Ising three-leg ladder, with J₁, J₂, J₃, J₄, J₅ and h

Each cell of an infinite three-leg ladder has spins a, b and c, each ±1. A prime marks a spin of the previous cell. The energy is the sum over cells of w = J₁(ab + bc) + J₂(aa′ + cc′) + J₃bb′ + J₄(ab′ + bc′) + J₅(ac′ + ca′) − h(a + b + c). Bound the least energy per cell, E₀, over all sequences, for (J₁, J₂, J₃, J₄, J₅, h) = (−1, 2, 1, 2, −1, 4), (3, 4, −3, 3, −1, 4) and (3, 2, 2, 1, 1, 1).

A sequence is a walk v → v′ on 8 states, the last cell, and w(x) is the cost of appending x. For any function u, u(v′) − u(v) telescopes, so E₀ ≥ min [w + u(v′) − u(v)] over all steps. Any cycle's mean cost is an upper bound, and the best u reaches the minimum mean cycle.

For (−1, 2, 1, 2, −1, 4), no step is cheaper than appending +++ to −−−, so E₀ ≥ −2 − 4 − 1 − 4 + 2 − 12 = −21. Howard's policy iteration chooses one step p from each state, at first the cheapest. It keeps the best cycle, reroutes the states that miss it, and solves u(v) = w − (cycle mean) + u(v′) along p. The next round takes the steps of least w + u(v′). The table gives each round's p, after rerouting, and its u.

v | w(+++) | w(++−) | w(+−+) | w(+−−) | w(−++) | w(−+−) | w(−−+) | w(−−−) | p₁ | u₁ | p₂ | u₂ | p₃ | u₃
+++ | −7 | 1 | −1 | 3 | −3 | 5 | −1 | 3 | +++ | 0 | −−− | 0 | −−+ | 0
++− | −13 | 3 | 1 | 13 | −13 | 3 | −3 | 9 | +++ | −6 | −++ | −8 | −++ | −34/5
+−+ | −13 | −5 | −3 | 1 | −1 | 7 | 5 | 9 | +++ | −6 | +++ | −4 | +++ | −18/5
+−− | −19 | −3 | −1 | 11 | −11 | 5 | 3 | 15 | +++ | −12 | +++ | −10 | +++ | −48/5
−++ | −9 | −5 | −3 | −3 | 3 | 7 | 5 | 5 | +++ | −2 | +−− | −4 | +−− | −16/5
−+− | −15 | −3 | −1 | 7 | −7 | 5 | 3 | 11 | +++ | −8 | +++ | −6 | +++ | −28/5
−−+ | −15 | −11 | −5 | −5 | 5 | 9 | 11 | 11 | +++ | −8 | ++− | −10 | ++− | −42/5
−−− | −21 | −9 | −3 | 5 | −5 | 7 | 9 | 17 | +++ | −14 | +++ | −12 | +++ | −58/5

Gaps are relative to the full range of the energy per cell, from the minimum to the maximum mean cycle, 132/5.
Round 1: repeating (+++) gives E₀ ≤ −7. The worst step, −++ → +−−, gives E₀ ≥ −3 − 12 + 2 = −13, a gap of 23%.
Round 2: repeating (−−− +++) gives E₀ ≤ −9. The worst step, +++ → −−+, gives E₀ ≥ −1 − 10 = −11, a gap of 7.6%.
Round 3: repeating (−−+ ++− −++ +−− +++) gives E₀ ≤ −47/5. Take u = u₃. Then no excess Δ = w + u(v′) − u(v) + 47/5 is negative:

v | u | Δ(+++) | Δ(++−) | Δ(+−+) | Δ(+−−) | Δ(−++) | Δ(−+−) | Δ(−−+) | Δ(−−−)
+++ | 0 | 12/5 | 18/5 | 24/5 | 14/5 | 16/5 | 44/5 | 0 | 4/5
++− | −34/5 | 16/5 | 62/5 | 68/5 | 98/5 | 0 | 68/5 | 24/5 | 68/5
+−+ | −18/5 | 0 | 6/5 | 32/5 | 22/5 | 44/5 | 72/5 | 48/5 | 52/5
+−− | −48/5 | 0 | 46/5 | 72/5 | 102/5 | 24/5 | 92/5 | 68/5 | 112/5
−++ | −16/5 | 18/5 | 4/5 | 6 | 0 | 62/5 | 14 | 46/5 | 6
−+− | −28/5 | 0 | 26/5 | 52/5 | 62/5 | 24/5 | 72/5 | 48/5 | 72/5
−−+ | −42/5 | 14/5 | 0 | 46/5 | 16/5 | 98/5 | 106/5 | 102/5 | 86/5
−−− | −58/5 | 0 | 26/5 | 72/5 | 82/5 | 64/5 | 112/5 | 108/5 | 132/5

Δ vanishes along +−− → +++ → −−+ → ++− → −++ → +−−, which repeats (+++ −−+ ++− −++ +−−), so E₀ = (2J₁ − 6J₂ − 3J₃ − 6J₄ + 6J₅ − 3h)/5 = −47/5. No other cycle ties. A cheapest fault, …(+++ −−+ ++− −++ +−−) +++ −−+ ++− −++ ++− −++ +−− (+++ −−+ ++− −++ +−−)…, pays 4/5 on −++ → ++−. Now vary J₄ alone. As E₀ is concave, certificates at the crossings and limits (not shown) prove the whole table.

a ground state | E₀ | range
(+++) | 2J₄ − 11 | J₄ ≤ 1
(++− −++) | −9 | 1 ≤ J₄ ≤ 5/3
(+++ −−+ ++− −++ +−−) | (−35 − 6J₄)/5 | 5/3 ≤ J₄ ≤ 5/2
(+++ −−−) | −5 − 2J₄ | J₄ ≥ 5/2

For (3, 4, −3, 3, −1, 4), no step is cheaper than appending −++ to ++−, so E₀ ≥ −8 − 3 − 6 − 2 − 4 = −23.

v | w(+++) | w(++−) | w(+−+) | w(+−−) | w(−++) | w(−+−) | w(−−+) | w(−−−) | p₁ | u₁
+++ | 3 | −1 | −1 | 7 | −7 | −11 | 1 | 9 | −+− | 16
++− | −9 | 3 | −1 | 23 | −23 | −11 | −3 | 21 | −++ | 0
+−+ | 3 | −1 | −13 | −5 | 5 | 1 | 1 | 9 | ++− | 16
+−− | −9 | 3 | −13 | 11 | −11 | 1 | −3 | 21 | −++ | 12
−++ | −3 | −11 | −7 | −3 | 3 | −5 | 11 | 15 | ++− | 6
−+− | −15 | −7 | −7 | 13 | −13 | −5 | 7 | 27 | ++− | 10
−−+ | −3 | −11 | −19 | −15 | 15 | 7 | 11 | 15 | ++− | 6
−−− | −15 | −7 | −19 | 1 | −1 | 7 | 7 | 27 | ++− | 10

Round 1: repeating (−++ ++−) gives E₀ ≤ −17. Take u = u₁. Then no excess Δ = w + u(v′) − u(v) + 17 is negative:

v | u | Δ(+++) | Δ(++−) | Δ(+−+) | Δ(+−−) | Δ(−++) | Δ(−+−) | Δ(−−+) | Δ(−−−)
+++ | 16 | 20 | 0 | 16 | 20 | 0 | 0 | 8 | 20
++− | 0 | 24 | 20 | 32 | 52 | 0 | 16 | 20 | 48
+−+ | 16 | 20 | 0 | 4 | 8 | 12 | 12 | 8 | 20
+−− | 12 | 12 | 8 | 8 | 28 | 0 | 16 | 8 | 36
−++ | 6 | 24 | 0 | 20 | 20 | 20 | 16 | 28 | 36
−+− | 10 | 8 | 0 | 16 | 32 | 0 | 12 | 20 | 44
−−+ | 6 | 24 | 0 | 8 | 8 | 32 | 28 | 28 | 36
−−− | 10 | 8 | 0 | 4 | 20 | 12 | 24 | 20 | 44

Δ vanishes along −++ → ++− → −++, which repeats (++− −++), so E₀ = J₃ + 2J₅ − 2J₂ − h = −17. No other cycle ties. A cheapest fault, …(++− −++) −+− −++ (++− −++)…, pays 16 on −++ → −+−. Now vary J₄ alone.

a ground state | E₀ | range
(+−+ −+−) | 2J₄ − 9 | J₄ ≤ −4
(++− −++) | −17 | −4 ≤ J₄ ≤ 5
(+−+) | −7 − 2J₄ | J₄ ≥ 5

For (3, 2, 2, 1, 1, 1), no step is cheaper than appending +−+ to −+−, so E₀ ≥ −6 − 4 − 2 + 2 − 2 − 1 = −13.

v | w(+++) | w(++−) | w(+−+) | w(+−−) | w(−++) | w(−+−) | w(−−+) | w(−−−) | p₁ | u₁
+++ | 13 | 3 | −3 | −1 | 1 | −9 | −3 | −1 | −+− | 2
++− | 5 | 3 | −7 | 3 | −3 | −5 | −3 | 7 | +−+ | 5
+−+ | 7 | −3 | −1 | 1 | −1 | −11 | 3 | 5 | −+− | 0
+−− | −1 | −3 | −5 | 5 | −5 | −7 | 3 | 13 | −+− | 4
−++ | 7 | 1 | −9 | −3 | 3 | −3 | −1 | 5 | +−+ | 3
−+− | −1 | 1 | −13 | 1 | −1 | 1 | −1 | 13 | +−+ | −1
−−+ | 1 | −5 | −7 | −1 | 1 | −5 | 5 | 11 | +−+ | 5
−−− | −7 | −5 | −11 | 3 | −3 | −1 | 5 | 19 | +−+ | 1

Round 1: repeating (−+− +−+) gives E₀ ≤ −12. Take u = u₁. Then no excess Δ = w + u(v′) − u(v) + 12 is negative:

v | u | Δ(+++) | Δ(++−) | Δ(+−+) | Δ(+−−) | Δ(−++) | Δ(−+−) | Δ(−−+) | Δ(−−−)
+++ | 2 | 25 | 18 | 7 | 13 | 14 | 0 | 12 | 10
++− | 5 | 14 | 15 | 0 | 14 | 7 | 1 | 9 | 15
+−+ | 0 | 21 | 14 | 11 | 17 | 14 | 0 | 20 | 18
+−− | 4 | 9 | 10 | 3 | 17 | 6 | 0 | 16 | 22
−++ | 3 | 18 | 15 | 0 | 10 | 15 | 5 | 13 | 15
−+− | −1 | 14 | 19 | 0 | 18 | 15 | 13 | 17 | 27
−−+ | 5 | 10 | 7 | 0 | 10 | 11 | 1 | 17 | 19
−−− | 1 | 6 | 11 | 0 | 18 | 11 | 9 | 21 | 31

Δ vanishes along −+− → +−+ → −+−, which repeats (+−+ −+−), so E₀ = 2J₄ − 2J₁ − 2J₂ − J₃ − 2J₅ = −12. No other cycle ties. A cheapest fault, …(+−+ −+−) +−+ +−+ −+− (+−+ −+−)…, pays 11 on +−+ → +−+. Now vary h ≥ 0 alone.

a ground state | E₀ | range
(+−+ −+−) | −12 | 0 ≤ h ≤ 8
(+++ +−+) | 4 − 2h | 8 ≤ h ≤ 12
(+++) | 16 − 3h | h ≥ 12